# A lower bound from sets of anticommuting Pauli strings: one Si–H σ bond and one lone pair of fluorosilane

Fluorosilane (FH₃Si, SMILES F[SiH3]). Bond lengths in Å: Si–H4 1.45. We keep 4 electrons in 3 atom-centred combinations of RHF/6-31G* orbitals, and freeze the other 22. They are 1 = p(F), 2 = sp(Si→H4), 3 = s(H4). Only the Coulomb integrals (pp|qq) are kept, and the mean field of the others is included in h.

H = Σ h_pq E_pq + ½ Σ (pq|rs) (E_pq E_rs − δ_qr E_ps), where E_pq = a†_p↑ a_q↑ + a†_p↓ a_q↓. It is defined by these rounded integrals, in units of 10 millihartree, with h_pq = h_qp and (pq|rs) = (qp|rs) = (rs|pq). Any others are zero.
h11 = −199, h22 = −124, h33 = −137, h12 = −5, h13 = 2, h23 = −31
(11|11) = 87, (11|22) = 29, (11|33) = 22, (22|22) = 48, (22|33) = 40, (33|33) = 78

Proved bounds are rounded outwards, and the gaps between them come from the printed numbers. Means, estimates and other approximate numbers below are rounded one at a time, so a list of them can miss its exact total in the last digit, and one that shows as zero may just be small. The bounds and gains that are used to compare choices come from unrounded coefficients, so a proof with rounded ones can differ from them. Choices that are combined are tuned again together, so their gains do not simply add.

The aim is to bound the lowest energy E with two up and two down electrons from below, mainly by using which terms of H anticommute.

## Pauli strings

Give each spin orbital a qubit, and write a string as its 3 up qubits, a dot and its 3 down qubits. The Jordan–Wigner mapping turns an occupation into (1 − Z)/2, and a hop a†_p a_q + a†_q a_p into (XZ…ZX + YZ…ZY)/2, running from p to q. With fixed numbers of up and down electrons, exchanging X and Y in a half that has an even number of each, as all of ours do, leaves a string's mean unchanged, and so does exchanging the two halves, in a ground state that is even or odd under reversing all spins. So we may add up the coefficients of such equivalent strings, and later use whichever of them is convenient. Then E is the mean, in that ground state, of
−315.75 + 104.5 ZII·III + 31 IZI·III + 36 IIZ·III + 14.5 ZZI·III + 11 ZIZ·III + 21.75 ZII·ZII + 14.5 ZII·IZI + 11 ZII·IIZ + 20 IZZ·III + 12 IZI·IZI + 20 IZI·IIZ + 19.5 IIZ·IIZ − 10 XXI·III + 4 XZX·III − 62 IXX·III

Each string P has P² = 1, so 1 ± P = (1 ± P)²/2 is a square. Bounding every string by itself gives E ≥ −315.75 − 391.75 = −707.5.

## A trial state

H is small enough to diagonalize numerically, so we use the ground state and its energy to choose a short trial state, allowing up to nine configurations and 36 determinants in all. For an upper bound, mix these configurations, where |2↑↓⟩ means a†_1↑ a†_1↓ a†_2↑ a†_3↓ acting on the vacuum, and so on:
φ1 = |2↑↓⟩ − |2↓↑⟩
φ2 = |202⟩
φ3 = |220⟩
φ4 = |↑↓2⟩ − |↓↑2⟩
φ5 = |↑2↓⟩ − |↓2↑⟩
The determinant |2↑↓⟩ has the energy −2·199 − 124 − 137 + 87 + 2·29 + 2·22 + 40 = −430. By the Slater–Condon rules, the lower triangle of ⟨φi|H + 430|φj⟩ is
φ1: 0
φ2: −62, 11
φ3: −62, 0, 35
φ4: −4, −10, 0, 128
φ5: 10, 0, 4, 62, 108
Take ψ = 10 φ1 + 10 φ2 + 7 φ3 + φ4 − φ5. Then ⟨ψ|H + 430|ψ⟩ = −18689 and ⟨ψ|ψ⟩ = 353, so E ≤ −430 − 18689/353 ≤ −482.94.

## Using the numbers of electrons

A term c P wastes |c| + c ⟨P⟩, which we work out, like the later slacks and sums of squares, from unrounded means. In ψ, the strings with only Z waste about 210.1, and the others waste 14.4. But the numbers of electrons are fixed, so
M↑ = 1 + ZII·III + IZI·III + IIZ·III
is zero. So we can add ½ (M B + B M) for any B, which is the product M B without the pairs of strings that anticommute. Each string in B adds its coefficient to all its products with a single Z, so it can reduce several of them at once. We can also subtract a product (1 ± P)(1 ± P′) of commuting strings, which is a square, and wastes little if one factor nearly vanishes in ψ. We let B have a constant, each single Z and each hop with a nonzero (pq|rr), and allow every product in which P and P′ are single Z, or are ZZ that share a Z. We expect good multiples to cancel the strings whose signs are wrong for ψ, and to leave large ones with the right sign, as the next step will need those. To find the multiples, we don't use ψ, but look ahead, and tune them for a high bound together with sets of anticommuting strings of any size, with a small penalty on the products. We keep those multiples throughout, though others may suit single strings or pairs better. With multiples that were tuned numerically, together with anticommuting sets, adding
M↑ (−19.75 − 9.25 ZII·III − 5.25 IZI·III − 2 IIZ·III − 8.75 III·ZII − 5.75 III·IZI − 14.25 III·IIZ)
and subtracting
13(1 + ZII·III)(1 + III·ZII)
leaves the constant −365 and these strings.

| string | coefficient | mean in ψ |
| --- | --- | --- |
| ZII·III | 40.75 | −0.99 |
| IZI·III | 0.25 | 0.14 |
| ZIZ·III | −0.25 | 0.14 |
| ZII·IIZ | −12 | 0.15 |
| IZZ·III | 12.75 | −0.99 |
| IZI·IZI | 6.25 | −0.14 |
| IIZ·IIZ | 5.25 | −0.14 |
| XXI·III | −10 | 0.11 |
| XZX·III | 4 | −0.10 |
| IXX·III | −62 | 0.97 |

The product wastes about 0.0. Now the strings with only Z waste about 21.1 and the others 14.4, and bounding each by itself gives E ≥ −365 − 153.5 = −518.5.

## Pairs of anticommuting strings

Two strings anticommute when the number of places at which they have different letters, neither of them I, is odd. If all the strings in A = Σ c P anticommute with each other, their cross terms cancel and A² = Σ c². So for any r ≥ √(Σ c²), r + A ≥ (r + A)²/2r ≥ 0, and the whole set costs r in place of Σ |c|. We take r to be that root, rounded up. A small term x that joins a large term z then adds only about x²/2z. So we expect a string whose mean is small to do best with a partner that is large and already has the right sign. A large string can be divided among several sets, and it is best divided in proportion to the sizes of its partners.

Searching numerically through the 18 inequivalent pairs for the best bound, and then dropping any that add little, gives these.

| set | r | slack in ψ |
| --- | --- | --- |
| 25.45 ZII·III − 6.7 XXI·III | 26.32 | 0.40 |
| 12.75 IZZ·III − 3.3 XXI·III | 13.18 | 0.20 |
| 15.3 ZII·III + 4 XZX·III | 15.82 | 0.31 |
| 5.25 IIZ·IIZ − 13.9 IXX·III | 14.86 | 0.63 |
| 6.25 IZI·IZI − 16.5 IYY·III | 17.65 | 0.76 |
| −12 ZII·IIZ − 31.6 III·IXX | 33.81 | 1.39 |

That leaves, outside any set,
0.25 IZI·III − 0.25 ZIZ·III
whose sizes add up to 0.5, with a slack of about 0.50 in ψ.
Hence E ≥ −365 − 26.32 − 13.18 − 15.82 − 14.86 − 17.65 − 33.81 − 0.5 = −487.14.

## Larger sets

The same square shows that the means of anticommuting strings obey the uncertainty relation Σ ⟨P⟩² ≤ 1. The bound above, with its best shares, would be reached if each string had the mean −c/r of its set, or ±1 outside any set. A larger set can help only if those means break the relation. Repeat the numerical search, with sets of any size. Its result includes five larger sets. The table has the three with the largest r, and for comparison four random sets, cut to their three largest strings. The last column is what each would add alone to the pairs' bound (computed, not proved).

| source | strings | means that reach the bound | their sum of squares | the same sum in ψ | gain |
| --- | --- | --- | --- | --- | --- |
| the search | ZII·III, XXI·III, XZX·III | −0.97, 0.25, −0.25 | 1.06 | 1.00 | 0.7 |
| the search | ZII·IIZ, III·XZX, III·IXX | 0.35, −0.25, 0.94 | 1.06 | 0.97 | 0.6 |
| the search | IZI·IZI, XXI·III, IYY·III | −0.35, 0.25, 0.94 | 1.06 | 0.97 | 0.5 |
| random | IZI·III, XXI·III, IYY·III | −1.00, 0.25, 0.94 | 1.94 | 0.97 | 0.2 |
| random | ZII·IIZ, XXI·III, XZX·III | 0.35, 0.25, −0.25 | 0.25 | 0.04 | 0.0 |
| random | IZZ·III, XXI·III, XZX·III | −0.97, 0.25, −0.25 | 1.06 | 1.00 | 0.3 |
| random | IIZ·IIZ, XZX·III, IXX·III | −0.35, −0.25, 0.94 | 1.06 | 0.97 | 0.4 |

In full, that search gives these sets.

| set | r | slack in ψ |
| --- | --- | --- |
| 40.75 ZII·III − 5.6 XXI·III + 1.6 XZX·III | 41.17 | 0.09 |
| 12.75 IZZ·III − 1.8 XXI·III + 0.5 XZX·III | 12.89 | 0.03 |
| 5.25 IIZ·IIZ + 0.6 XZX·III − 13.6 IXX·III | 14.6 | 0.61 |
| 6.25 IZI·IZI − 2.6 XXI·III − 17.4 IYY·III | 18.68 | 0.62 |
| −12 ZII·IIZ + 1.3 III·XZX − 31 III·IXX | 33.27 | 1.31 |

That leaves, outside any set,
0.25 IZI·III − 0.25 ZIZ·III
whose sizes add up to 0.5, with a slack of about 0.50 in ψ.
Hence E ≥ −365 − 41.17 − 12.89 − 14.6 − 18.68 − 33.27 − 0.5 = −486.11.

## Result

So −486.11 ≤ E ≤ −482.94 is proved for this Hamiltonian. The window is 3.17 wide (about 32 millihartree). Diagonalizing in floating point gives E ≈ −482.98, which isn't part of the proof.

# The same method for one C–H σ bond and one Sc–C σ bond of Sc(CH₃)₂⁺ with its Sc–C6 bond stretched to 3.70 Å

Sc(CH₃)₂⁺, linear at the metal, with its Sc–C6 bond stretched from 2.12 to 3.70 Å. Bond lengths in Å: C6–H8 1.10. We keep 4 electrons in 4 atom-centred combinations of RHF/def2-SVP orbitals, and freeze the other 34. They are 1 = sp(C6→H8), 2 = s(H8), 3 = s(Sc), 4 = p(C6→Sc). Only the Coulomb integrals (pp|qq) and the larger exchange integrals (pq|pq) are kept, and the mean field of the others is included in h.

H = Σ h_pq E_pq + ½ Σ (pq|rs) (E_pq E_rs − δ_qr E_ps), where E_pq = a†_p↑ a_q↑ + a†_p↓ a_q↓. It is defined by these rounded integrals, in units of 10 millihartree, with h_pq = h_qp and (pq|rs) = (qp|rs) = (rs|pq). Any others are zero.
h11 = −181, h22 = −147, h33 = −91, h44 = −158, h12 = −39, h14 = −5, h23 = −2, h24 = 3, h34 = −7
(11|11) = 80, (11|22) = 50, (11|33) = 17, (11|44) = 54, (22|22) = 80, (22|33) = 14, (22|44) = 34, (33|33) = 25, (33|44) = 19, (44|44) = 53
(14|14) = 5

The aim is to bound the lowest energy E with two up and two down electrons from below, mainly by using which terms of H anticommute.

## Pauli strings

Give each spin orbital a qubit, and write a string as its 4 up qubits, a dot and its 4 down qubits. With fixed numbers of up and down electrons, exchanging X and Y in a half that has an even number of each, as all of ours do, leaves a string's mean unchanged, and so does exchanging the two halves, in a ground state that is even or odd under reversing all spins. So we may add up the coefficients of such equivalent strings, and later use whichever of them is convenient. Then E is the mean, in that ground state, of
−332 + 22.5 ZIII·IIII + 9 IZII·IIII + 28.5 IIZI·IIII + 27 IIIZ·IIII + 25 ZZII·IIII + 8.5 ZIZI·IIII + 24.5 ZIIZ·IIII + 20 ZIII·ZIII + 25 ZIII·IZII + 8.5 ZIII·IIZI + 27 ZIII·IIIZ + 7 IZZI·IIII + 17 IZIZ·IIII + 20 IZII·IZII + 7 IZII·IIZI + 17 IZII·IIIZ + 9.5 IIZZ·IIII + 6.25 IIZI·IIZI + 9.5 IIZI·IIIZ + 13.25 IIIZ·IIIZ − 78 XXII·IIII − 10 XZZX·IIII − 4 IXXI·IIII + 6 IXZX·IIII − 14 IIXX·IIII + 5 XZZX·XZZX

Bounding every string by itself gives E ≥ −332 − 449 = −781.

## A trial state

H is small enough to diagonalize numerically, so we use the ground state and its energy to choose a short trial state, allowing up to nine configurations and 36 determinants in all. For an upper bound, mix these configurations, where |20↑↓⟩ means a†_1↑ a†_1↓ a†_3↑ a†_4↓ acting on the vacuum, and so on:
φ1 = |↑↓↑↓⟩ − |↑↓↓↑⟩ − |↓↑↑↓⟩ + |↓↑↓↑⟩
φ2 = |20↑↓⟩ − |20↓↑⟩
φ3 = |02↑↓⟩ − |02↓↑⟩
φ4 = |↑↓20⟩ − |↓↑20⟩
φ5 = |2020⟩
φ6 = |0220⟩
φ7 = |↑↓02⟩ − |↓↑02⟩
φ8 = |2002⟩
φ9 = |0202⟩
The determinant |↑↓↑↓⟩ has the energy −181 − 147 − 91 − 158 + 50 + 17 + 54 + 14 + 34 + 19 = −389. By the Slater–Condon rules, the lower triangle of ⟨φi|H + 389|φj⟩ is
φ1: −10
φ2: −156, 28
φ3: −156, 0, 82
φ4: −28, 0, 0, 32
φ5: 0, −14, 0, −78, 18
φ6: 0, 0, −14, −78, 0, 74
φ7: −28, 0, 0, 0, 0, 0, 38
φ8: 0, −14, 0, 0, 0, 0, −78, 50
φ9: 0, 0, −14, 0, 0, 0, −78, 0, 48
Take ψ = 50 φ1 + 48 φ2 + 36 φ3 + 29 φ4 + 32 φ5 + 19 φ6 + 24 φ7 + 20 φ8 + 19 φ9. Then ⟨ψ|H + 389|ψ⟩ = −1666674 and ⟨ψ|ψ⟩ = 22180, so E ≤ −389 − 1666674/22180 ≤ −464.14.

## Using the numbers of electrons

A term c P wastes |c| + c ⟨P⟩, which we work out, like the later slacks and sums of squares, from unrounded means. In ψ, the strings with only Z waste about 287.5, because they can't all take their best signs at once, and the others waste 29.4. But the numbers of electrons are fixed, so
M↑ = ZIII·IIII + IZII·IIII + IIZI·IIII + IIIZ·IIII
is zero. So we can add ½ (M B + B M) for any B, which is the product M B without the pairs of strings that anticommute. With multiples that were tuned numerically, together with anticommuting sets, adding
M↑ (−24.25 − 14 ZIII·IIII − 8.5 IZII·IIII + 1.5 IIZI·IIII − 8.5 IIIZ·IIII − 17.5 IIII·ZIII − 7.5 IIII·IZII − 9.5 IIII·IIIZ)
and subtracting
1.75(1 − ZIII·IIII)(1 − IZII·IIII) + 4.75(1 − IZII·IIII)(1 − IIII·IZII) + 2.75(1 + IIZI·IIII)(1 + IIIZ·IIII) + 0.75(1 + IIZI·IIII)(1 + IIII·IIZI) + 0.5(1 + ZZII·IIII)(1 − ZIII·IIZI) + 1.5(1 − ZIZI·IIII)(1 − ZIII·IIZI)
leaves the constant −373.5 and these strings.

| string | coefficient | mean in ψ |
| --- | --- | --- |
| IZII·IIII | −4 | 0.12 |
| ZZII·IIII | 0.25 | −1.00 |
| ZIZI·IIII | −2.5 | 0.03 |
| ZIIZ·IIII | 2 | −0.03 |
| ZIII·ZIII | 2.5 | −0.16 |
| ZIII·IIZI | −7 | 0.03 |
| IZII·IZII | 7.75 | −0.16 |
| IIZZ·IIII | −0.25 | −1.00 |
| IIZI·IIZI | 4 | −0.55 |
| IIIZ·IIIZ | 3.75 | −0.55 |
| XXII·IIII | −78 | 0.98 |
| XZZX·IIII | −10 | 0.00 |
| IXXI·IIII | −4 | 0.00 |
| IXZX·IIII | 6 | 0.00 |
| IIXX·IIII | −14 | 0.83 |
| XZZX·XZZX | 5 | 0.00 |

The products waste about 3.7. Now the strings with only Z waste about 27.3 and the others 29.4, and bounding each by itself gives E ≥ −373.5 − 151 = −524.5.

## Pairs of anticommuting strings

Searching numerically through the 45 inequivalent pairs for the best bound, and then dropping any that add little, gives these.

| set | r | slack in ψ |
| --- | --- | --- |
| −4 IZII·IIII − 6.8 XXII·IIII | 7.89 | 0.77 |
| −2.5 ZIZI·IIII − 4.3 XXII·IIII | 4.98 | 0.72 |
| 2 ZIIZ·IIII − 3.4 XXII·IIII | 3.95 | 0.58 |
| 2.5 ZIII·ZIII − 4.3 XXII·IIII | 4.98 | 0.39 |
| −7 ZIII·IIZI − 11.9 XXII·IIII | 13.81 | 2.01 |
| 7.75 IZII·IZII − 13.2 XXII·IIII | 15.31 | 1.22 |
| −17.1 XXII·IIII − 10 XZZX·IIII | 19.81 | 3.13 |
| −6.8 XXII·IIII − 4 IYYI·IIII | 7.89 | 1.26 |
| −10.2 XXII·IIII + 6 IYZY·IIII | 11.84 | 1.89 |
| 3.75 IIIZ·IIIZ − 4.1 IIXX·IIII | 5.56 | 0.11 |
| 4 IIZI·IIZI − 4.4 IIYY·IIII | 5.95 | 0.11 |
| −5.5 IIXX·IIII + 5 XZZX·XZZX | 7.44 | 2.90 |

That leaves, outside any set,
0.25 ZZII·IIII − 0.25 IIZZ·IIII
whose sizes add up to 0.5, with a slack of about 0.50 in ψ.
Hence E ≥ −373.5 − 7.89 − 4.98 − 3.95 − 4.98 − 13.81 − 15.31 − 19.81 − 7.89 − 11.84 − 5.56 − 5.95 − 7.44 − 0.5 = −483.41.

## Larger sets

Repeat the numerical search, with sets of any size. Its result includes eight larger sets. The table has the three with the largest r, and for comparison four random sets, cut to their three largest strings. The last column is what each would add alone to the pairs' bound (computed, not proved).

| source | strings | means that reach the bound | their sum of squares | the same sum in ψ | gain |
| --- | --- | --- | --- | --- | --- |
| the search | ZIII·IIZI, XXII·IIII, XZZX·XZZX | 0.51, 0.86, −0.67 | 1.45 | 0.95 | 2.1 |
| the search | IZII·IZII, XXII·IIII, IYYI·IIII, IYZY·IIII | −0.51, 0.86, 0.51, −0.51 | 1.51 | 0.98 | 3.4 |
| the search | IZII·IIII, XXII·IIII, IYYI·IIII, IYZY·IIII | 0.51, 0.86, 0.51, −0.51 | 1.51 | 0.97 | 2.8 |
| random | ZZII·IIII, XZZX·IIII, IXZX·IIII | −1.00, 0.51, −0.51 | 1.51 | 1.00 | 0.1 |
| random | ZIII·IIZI, IIII·IXXI, IIII·IIYY | 0.51, 0.51, 0.74 | 1.06 | 0.68 | 0.0 |
| random | IIZZ·IIII, XZZX·IIII, IXZX·IIII | 1.00, 0.51, −0.51 | 1.51 | 1.00 | 0.1 |
| random | IIZI·IIZI, IXXI·IIII, IIYY·IIII | −0.67, 0.51, 0.74 | 1.26 | 0.99 | 0.8 |

In full, that search gives these sets.

| set | r | slack in ψ |
| --- | --- | --- |
| −2.5 ZIZI·IIII − 10.5 XXII·IIII − 3.6 XZZX·IIII | 11.38 | 1.07 |
| 2.5 ZIII·ZIII − 10.5 XXII·IIII − 3.6 XZZX·IIII | 11.38 | 0.75 |
| 2 ZIIZ·IIII − 5.1 XXII·IIII + 0.7 IYZY·IIII | 5.53 | 0.50 |
| −4 IZII·IIII − 10.6 XXII·IIII − 1.1 IYYI·IIII + 1.4 IYZY·IIII | 11.47 | 0.64 |
| 7.75 IZII·IZII − 20.5 XXII·IIII − 2.2 IYYI·IIII + 2.8 IYZY·IIII | 22.21 | 1.00 |
| 3.75 IIIZ·IIIZ − 2.8 XZZX·IIII + 1.1 IXZX·IIII − 7.6 IIXX·IIII | 9 | 0.65 |
| 4 IIZI·IIZI − 0.7 IXXI·IIII − 6.4 IIYY·IIII | 7.58 | 0.09 |
| −7 ZIII·IIZI − 20.8 XXII·IIII + 5 XZZX·XZZX | 22.51 | 2.03 |

That leaves, outside any set,
0.25 ZZII·IIII − 0.25 IIZZ·IIII
whose sizes add up to 0.5, with a slack of about 0.50 in ψ.
Hence E ≥ −373.5 − 11.38 − 11.38 − 5.53 − 11.47 − 22.21 − 9 − 7.58 − 22.51 − 0.5 = −475.06.

## Result

So −475.06 ≤ E ≤ −464.14 is proved for this Hamiltonian. The window is 10.92 wide (about 109 millihartree). Diagonalizing in floating point gives E ≈ −464.54, which isn't part of the proof.

# The same method for one C–C π bond and two lone pairs of the cyanomethyl anion with its N–C2 bond stretched to 2.50 Å

The cyanomethyl anion (C₂H₂N⁻, SMILES N#C[CH2-], with its heavy atoms numbered from the left), with its N–C2 bond stretched from 1.18 to 2.50 Å. Bond lengths in Å: C2–C3 1.35. We keep 6 electrons in 4 localized RHF/6-31G orbitals, and freeze the other 16. Filled in the mean field: 1 = s(N), 2 = π(C2–C3), 3 = p(N). Empty: 4 = π*(C2–C3). Only the repulsion integrals that round to at least 30 millihartree in size are kept, and the mean field of the others is included in h.

H = Σ h_pq E_pq + ½ Σ (pq|rs) (E_pq E_rs − δ_qr E_ps), where E_pq = a†_p↑ a_q↑ + a†_p↓ a_q↓. It is defined by these rounded integrals, in units of 5 millihartree, with h_pq = h_qp and (pq|rs) = (qp|rs) = (rs|pq). Any others are zero.
h11 = −527, h22 = −261, h33 = −414, h44 = −223, h12 = −1, h23 = −2, h24 = −20, h34 = 29
(11|11) = 133, (11|22) = 31, (11|33) = 124, (11|44) = 37, (22|22) = 91, (22|33) = 32, (22|44) = 90, (33|33) = 124, (33|44) = 38, (44|44) = 100
(13|13) = 25, (24|24) = 26
(11|24) = 7, (11|34) = −10, (22|24) = −6, (33|24) = 7, (33|34) = −10, (44|24) = 7

The aim is to bound the lowest energy E with three up and three down electrons from below, mainly by using which terms of H anticommute.

## Pauli strings

Give each spin orbital a qubit, and write a string as its 4 up qubits, a dot and its 4 down qubits. With fixed numbers of up and down electrons, exchanging X and Y in a half that has an even number of each, as all of ours do, leaves a string's mean unchanged, and so does exchanging the two halves, in a ground state that is even or odd under reversing all spins. So we may add up the coefficients of such equivalent strings, and later use whichever of them is convenient. Then E is the mean, in that ground state, of
−986.5 + 281 ZIII·IIII + 75.5 IZII·IIII + 170.5 IIZI·IIII + 21 IIIZ·IIII + 15.5 ZZII·IIII + 49.5 ZIZI·IIII + 18.5 ZIIZ·IIII + 33.25 ZIII·ZIII + 15.5 ZIII·IZII + 62 ZIII·IIZI + 18.5 ZIII·IIIZ + 16 IZZI·IIII + 32 IZIZ·IIII + 22.75 IZII·IZII + 16 IZII·IIZI + 45 IZII·IIIZ + 19 IIZZ·IIII + 31 IIZI·IIZI + 19 IIZI·IIIZ + 25 IIIZ·IIIZ − 2 XXII·IIII − 4 IXXI·IIII − 7 IXIX·IIII − 11 IXZX·IIII − 7 ZXZX·IIII − 7 IXZX·ZIII + 6 IXZX·IZII − 7 IXZX·IIZI − 7 IXZX·IIIZ + 28 IIXX·IIII + 10 ZIXX·IIII + 10 IIXX·ZIII + 10 IIXX·IIZI + 25 XZXI·XZXI + 26 IXZX·IXZX

Bounding every string by itself gives E ≥ −986.5 − 1153.5 = −2140.

## A trial state

H is small enough to diagonalize numerically, so we use the ground state and its energy to choose a short trial state, allowing up to nine configurations and 36 determinants in all. For an upper bound, mix these configurations, where |2220⟩ means a†_1↑ a†_1↓ a†_2↑ a†_2↓ a†_3↑ a†_3↓ acting on the vacuum, and so on:
φ1 = |2220⟩
φ2 = |2022⟩
The determinant |2220⟩ has the energy −2·527 − 2·261 − 2·414 + 133 + 91 + 124 + 4·31 + 4·124 + 4·32 − 2·25 = −1358. By the Slater–Condon rules, the lower triangle of ⟨φi|H + 1358|φj⟩ is
φ1: 0
φ2: 26, 133
Take ψ = 10 φ1 − 2 φ2. Then ⟨ψ|H + 1358|ψ⟩ = −508 and ⟨ψ|ψ⟩ = 104, so E ≤ −1358 − 508/104 ≤ −1362.88.

## Using the numbers of electrons

A term c P wastes |c| + c ⟨P⟩, which we work out, like the later slacks and sums of squares, from unrounded means. In ψ, the strings with only Z waste about 620.1, and the others waste 157.0. But the numbers of electrons are fixed, so
M↑ = 2 + ZIII·IIII + IZII·IIII + IIZI·IIII + IIIZ·IIII
is zero. So we can add ½ (M B + B M) for any B, which is the product M B without the pairs of strings that anticommute. With multiples that were tuned numerically, together with anticommuting sets, adding
M↑ (−48 − 24.5 ZIII·IIII + 6.25 IZII·IIII − 25 IIZI·IIII + 6 IIIZ·IIII − 32 IIII·ZIII − 20 IIII·IZII − 30 IIII·IIZI + 7.5 IIII·IIIZ + 7 IXZX·IIII − 10 IIXX·IIII − 1.5 IIII·IXZX)
and subtracting
1.25(1 + ZIII·IIII)(1 + IIII·ZIII) + (1 + IIZI·IIII)(1 + IIII·IIZI) + 2.75(1 − ZZII·IIII)(1 − ZIII·IZII) + 6(1 − ZIII·IZII)(1 − ZIII·IIIZ) + 5.75(1 + IZIZ·IIII)(1 − IZII·IIZI) + 32.5(1 + IZIZ·IIII)(1 + IZII·IIIZ)
leaves the constant −1169 and these strings.

| string | coefficient | mean in ψ |
| --- | --- | --- |
| ZIII·IIII | 117.5 | −1.00 |
| IIZI·IIII | 10.5 | −1.00 |
| ZIII·IZII | −27.75 | 0.92 |
| IZZI·IIII | −2.75 | 0.92 |
| IZII·IIZI | −28.25 | 0.92 |
| IIZI·IIIZ | 2.25 | −0.92 |
| XXII·IIII | −2 | 0.00 |
| IXXI·IIII | −4 | 0.00 |
| IXZX·ZIII | −8.5 | 0.00 |
| IXZX·IZII | 4.5 | 0.00 |
| IXZX·IIZI | −8.5 | 0.00 |
| IXZX·IIIZ | −8.5 | 0.00 |
| IIXX·IIII | 8 | 0.00 |
| IZXX·IIII | −10 | 0.00 |
| IIXX·ZIII | 10 | 0.00 |
| IIXX·IIZI | 10 | 0.00 |
| XZXI·XZXI | 25 | 0.00 |
| IXZX·IXZX | 26 | −0.38 |

The products waste about 0.4. Now the strings with only Z waste about 4.7 and the others 115.0, and bounding each by itself gives E ≥ −1169 − 314 = −1483.

## Pairs of anticommuting strings

Searching numerically through the 104 inequivalent pairs for the best bound, and then dropping any that add little, gives these.

| set | r | slack in ψ |
| --- | --- | --- |
| 8.7 ZIII·IIII − 2 XXII·IIII | 8.93 | 0.23 |
| −2.75 IZZI·IIII − 2.1 IYZY·ZIII | 3.47 | 0.93 |
| 10.5 IIZI·IIII + 10 IIYY·ZIII | 14.5 | 4.00 |
| −4 IXXI·IIII + 3.5 IIYY·IIZI | 5.32 | 5.32 |
| −8.5 IYZY·IIIZ − 6.4 ZIII·IXZX | 10.65 | 10.65 |
| −7.9 ZIII·IZII − 8.5 IIZI·IYZY | 11.61 | 4.32 |
| −9.2 IZII·IIZI + 8 IIII·IIYY | 12.2 | 3.71 |
| −7.5 IZII·IIZI + 6.5 IIZI·IIXX | 9.93 | 3.01 |
| −11.55 IZII·IIZI − 10 IIII·IZXX | 15.28 | 4.62 |
| 108.8 ZIII·IIII + 25 XZXI·XZXI | 111.64 | 2.84 |
| −19.85 ZIII·IZII + 21.2 IYZY·IXZX | 29.05 | 2.57 |
| 4.5 IZII·IXZX + 4.8 IYZY·IXZX | 6.58 | 4.73 |

That leaves, outside any set,
2.25 IIZI·IIIZ
whose sizes add up to 2.25, with a slack of about 0.17 in ψ.
Hence E ≥ −1169 − 8.93 − 3.47 − 14.5 − 5.32 − 10.65 − 11.61 − 12.2 − 9.93 − 15.28 − 111.64 − 29.05 − 6.58 − 2.25 = −1410.41.

## Larger sets

Repeat the numerical search, with sets of any size. Its result includes nine larger sets. The table has the three with the largest r, and for comparison four random sets, cut to their three largest strings. The last column is what each would add alone to the pairs' bound (computed, not proved).

| source | strings | means that reach the bound | their sum of squares | the same sum in ψ | gain |
| --- | --- | --- | --- | --- | --- |
| the search | ZIII·IIII, XXII·IIII, XZXI·XZXI | −0.97, 0.22, −0.22 | 1.05 | 1.00 | 0.4 |
| the search | IZII·IIZI, XXII·IIII, IYZY·IIIZ, ZIII·IIXX, IYZY·IXZX | 0.76, 0.22, 0.80, −0.69, −0.73 | 2.27 | 1.00 | 5.0 |
| the search | ZIII·IZII, IIII·IXXI, ZIII·IXZX, XZXI·XZXI | 0.68, 0.76, 0.60, −0.22 | 1.45 | 0.85 | 0.9 |
| random | ZIII·IZII, IIII·IYYI, ZIII·IYZY | 0.68, 0.76, 0.60 | 1.40 | 0.85 | 0.7 |
| random | IZZI·IIII, IYZY·IIZI, IZXX·IIII | 0.80, 0.73, 0.66 | 1.60 | 0.85 | 1.1 |
| random | IXZX·IIZI, IZYY·IIII, IIZI·IIXX | 0.73, 0.66, −0.66 | 1.39 | 0.00 | 0.7 |
| random | IXZX·IIZI, IIIZ·IXZX, IIZI·IIXX | 0.73, 0.80, −0.66 | 1.60 | 0.00 | 1.6 |

In full, that search gives these sets.

| set | r | slack in ψ |
| --- | --- | --- |
| 117.5 ZIII·IIII − 1.5 XXII·IIII + 18 XZXI·XZXI | 118.89 | 1.39 |
| 10.5 IIZI·IIII − 0.9 IXXI·IIII + 8 IIYY·IIII + 2 XZXI·XZXI | 13.39 | 2.89 |
| −14.55 ZIII·IZII − 1.1 IIII·IXXI − 8.5 ZIII·IXZX + 2.6 XZXI·XZXI | 17.09 | 3.66 |
| −10.8 IZII·IIZI − IXXI·IIII − 8.5 IXZX·IIZI + 7.7 IIZI·IIXX + 2.4 XZXI·XZXI | 15.97 | 6.00 |
| −13.2 ZIII·IZII − 0.2 IIII·XXII − IIII·IYYI − 2.8 IIIZ·IYZY + 7.5 IXZX·IYZY | 15.48 | 0.41 |
| −4.6 IZII·IIZI − 1.3 IXZX·IIIZ − 3.6 IIII·IZXX + 3.3 IXZX·IYZY | 6.84 | 1.32 |
| −2.75 IZZI·IIII − 0.1 XXII·IIII + 4.5 IYZY·IZII − 3.9 IZXX·IIII + 3.7 IYZY·IXZX | 7.54 | 3.58 |
| −12.85 IZII·IIZI − 0.2 XXII·IIII − 3.5 IYZY·IIIZ + 10 ZIII·IIXX + 9.2 IYZY·IXZX | 19.03 | 3.63 |
| 2.25 IIZI·IIIZ − 2.5 IZXX·IIII − 0.9 IIIZ·IXZX + 2.3 IIZI·IIXX + 2.3 IYZY·IXZX | 4.77 | 1.81 |

Hence E ≥ −1169 − 118.89 − 13.39 − 17.09 − 15.97 − 15.48 − 6.84 − 7.54 − 19.03 − 4.77 = −1388.

## Result

So −1388.00 ≤ E ≤ −1362.88 is proved for this Hamiltonian. The window is 25.12 wide (about 126 millihartree). Diagonalizing in floating point gives E ≈ −1362.96, which isn't part of the proof.